Ground state of 3 logarithmic charges on the half-line x > −4 beside 2 fixed charges

3 classical unit charges move on the half-line x > −4, with the pair energy −ln|x − x′|. Each also has the energy U(x) = x − 2 ln|x + 4| − 3 ln|x|, from a uniform field, a charge 2 fixed at −4 and a charge 3 fixed at 0. Find the lowest energy E₀, and how many charges lie on each side of 0.

Bounds, including the cost of any other n, are rounded outwards (lower ones down, upper ones up). Gaps come from the printed bounds.

With the order fixed, and the number n of charges left of 0, every term is convex, so the energy lies above its tangent plane and a stationary point is that sector's minimum. Following Stieltjes, let y = Π(x − x_i). The force on x_i from the other mobile charges is y″/(2y′), and must equal U′ = 1 − 2/(x + 4) − 3/x. So (x² + 4x)y″ + (−2x² + 2x + 24)y′ vanishes at all 3 zeros of y, and is a multiple of y. The leading power fixes the factor as −6x + λ, with λ still free.

Moving −6xy to the left leaves a tridiagonal eigenvalue problem for λ:
1 ↦ 6x
x ↦ 4x² + 2x + 24
x² ↦ 2x³ + 6x² + 56x
x³ ↦ 12x³ + 96x²
The leading minors of λ minus this matrix, by the three-term recursion, are
λ
λ² − 2λ − 144
λ³ − 8λ² − 356λ + 864
λ⁴ − 20λ³ − 452λ² + 5520λ + 17280

The last has 4 real roots. Each gives a y with a different n, as isolating its zeros in interval arithmetic shows, so every sector is covered. Σx and E use the unrounded zeros.
λ | Σx | zeros | n | E, at least
−18.317 | 15.159 | 2.341, 4.699, 8.119 | 0 | −15.1690
−2.636 | 7.318 | −3.099, 3.464, 6.954 | 1 | −19.6578
12.636 | −0.318 | −3.353, −2.432, 5.467 | 2 | −20.395770
28.317 | −8.159 | −3.491, −2.805, −1.862 | 3 | −17.4456
Each sector attains its E, so −20.395770 ≤ E₀ ≤ −20.395769, with n = 2. Any other n costs at least 0.73 more. For n = 2, y ≈ x³ + 0.3182x² − 23.47x − 44.58.

Cluster bounds, for comparison. Averaging over all subsets of m charges, E is 6/(m(m − 1)) times the mean energy of a subset in the weaker field tU, with t = (m − 1)/2. The same equation gives a subset's minimum. The last column is the gap per pair, relative to the unit coupling.
m | t | best positions | minimum | factor | lower bound | gap
2 | 1/2 | −3.093, 5.425 | −7.35217 | 3 | −22.057 | 55%